Glauber dynamics of a lattice gas on the diamond chain

Every site of the diamond chain (each hub site has 4 slanted bonds; each side site has 2 slanted bonds and 1 vertical bond) has a particle (●) or none (○). A configuration's weight has a factor 0 per slanted bond with both ends occupied, 3 per vertical bond with both ends occupied, 1/8 per particle on hub sites and 3/2 per particle on side sites. At rate 1 each site is redrawn given the rest. Bound the generator's least nonzero decay rate Δ, for all large periodic systems whose length is a multiple of 6 cells.

All bounds and ranges are rounded outwards (lower limits down, upper ones up). The percentage width comes from the printed bounds.

Dobrushin's bound. A one-site difference between two coupled copies heals at rate 1. It spreads to a neighbour no faster than its influence, the total variation by which it changes that neighbour's law. So Δ ≥ 1 − Σ influence. Throughout, outside neighbours are treated as independent, even if shared or adjacent, which only adds cases. A site's law, as one neighbour (the partner) changes, with one row for each value of its odds:
other neighbours | odds ●:○ without the partner | P(●) if the partner is ●, ○ | influence
hub site, slanted bond:
slanted ●●● | 0:1 | 0, 0 | 0
slanted ○○○ | 1:8 | 0, 1/9 | 1/9
side site, slanted bond:
slanted ●, vertical ● | 0:1 | 0, 0 | 0
slanted ○, vertical ● | 9:2 | 0, 9/11 | 9/11
slanted ○, vertical ○ | 3:2 | 0, 3/5 | 3/5
side site, vertical bond:
slanted ●● | 0:1 | 0, 0 | 0
slanted ○○ | 3:2 | 9/11, 3/5 | 12/55
Here weighting hub and side sites 27:8 multiplies each term by the neighbour's weight over the site's, and 1 − max((32/27)·9/11, (27/4)·1/9 + 1·12/55) gives Δ ≥ 1/33.

Pairs. Minus the generator is a sum H of projectors hₓ = 1 − (conditional average over site x), which commute unless adjacent, so H² ≥ H + Σ{h,h′} over bonds. Also {h,h′} ≥ −c(th + h′/t) for any t > 0, with c the two sites' maximal correlation given the rest. The largest distinct values:
bond | their odds without each other | joint weights | c²
slanted | 1:8, 9:2 | [[0,1], [36,8]] | 36²/(1·44·36·9) = 1/11
slanted | 1:8, 3:2 | [[0,1], [12,8]] | 12²/(1·20·12·9) = 1/15
vertical | 3:2, 3:2 | [[27,6], [6,4]] | 72²/(33·10·33·10) = 144/3025
So c ≤ 0.3016 on slanted bonds and 12/55 on vertical bonds. Then weighting hub and side sites 46:37 multiplies each term by the neighbour's weight over the site's, and 1 − max((74/23)·0.3016, (92/37)·0.3016 + 1·12/55) gives Δ ≥ 0.0296.

The coefficient of h may depend on the other sites, which h leaves alone. An exact check shows {h,h′} + ah + a′h′ ≥ 0 with these a, listed by the site's odds without its partner, for partner ●, ○ (a dash where h vanishes):
side site, slanted bond: 9:2 → –, 0.389; 3:2 → –, 0.286
hub site, slanted bond: 1:8 → –, 0.234
side site, vertical bond: 3:2 → 0.158, 0.365
Over its bonds, a site's a add up to 4·0.234 = 0.936 amid slanted ○○○○ (hub); 2·0.389 + 0.158 = 0.936 amid slanted ○○, vertical ● (side); 2·0.286 + 0.365 = 0.937 amid slanted ○○, vertical ○ (side). The largest possible sum is 0.937, so Δ ≥ 0.063.

Clusters. A semidefinite program shares the products in H² among the bonds and the connected sets of k sites, so that each set's Σb{h,h′} + Σah is ≥ 0 for every boundary. Then Δ ≥ 1 − Σa, summed over the sets that contain a site.
k | shapes | boundary cases | Δ ≥ (each a constant) | Δ ≥ (each a depends on the neighbours) | unknowns in the latter | seconds
2 | 2 | 7 | 0.0311 | 0.0648 | 5 | 0.01
3 | 3 | 29 | 0.363 | 0.369 | 20 | 0.02
4 | 3 | 51 | 0.457 | 0.466 | 32 | 0.05
5 | 5 | 111 | 0.569 | 0.570 | 58 | 0.2
Without the positive products of non-neighbours, k = 5 gives 0.407.

Upper bound. Δ ≤ ⟨H²⟩/⟨H⟩ for any test function. Take Σεₓuₓ, with u = 1, 0 on ●, ○ and ε changing sign across slanted bonds only, of size 4:1 on hub and side sites. With dₓ = hₓuₓ, the ratio is 1 + 2Σ_bonds Re(ε*ε′)⟨dd′⟩/Σ_sites |ε|²⟨d²⟩. Each average lies between its extremes over all boundary conditions of a surrounding patch:
patch | ⟨d²⟩ hub | ⟨d²⟩ side | ⟨dd′⟩ slanted | ⟨dd′⟩ vertical | Δ ≤
6 sites (0.01 s) | 0.0009 to 0.0114 | 0.165 to 0.17 | 0.00056 to 0.00614 | −0.0371 to −0.0361 | 0.828
10 sites (0.02 s) | 0.00097 to 0.00119 | 0.16956 to 0.16961 | 0.000575 to 0.000641 | −0.037006 to −0.036996 | 0.743
14 sites (0.03 s) | 0.00098 to 0.000984 | 0.16956 to 0.16961 | 0.000581 to 0.000583 | −0.037005 to −0.036996 | 0.740
20 sites (0.9 s) | 0.00098 to 0.000982 | 0.169605 to 0.169606 | 0.000581 to 0.000582 | −0.037005 to −0.037004 | 0.740
Per cell, the last is 1 + (−32·0.000581 − 2·0.037004)/(16·0.000982 + 2·0.169606). So 0.570 ≤ Δ ≤ 0.740, a width of 23% of the upper bound.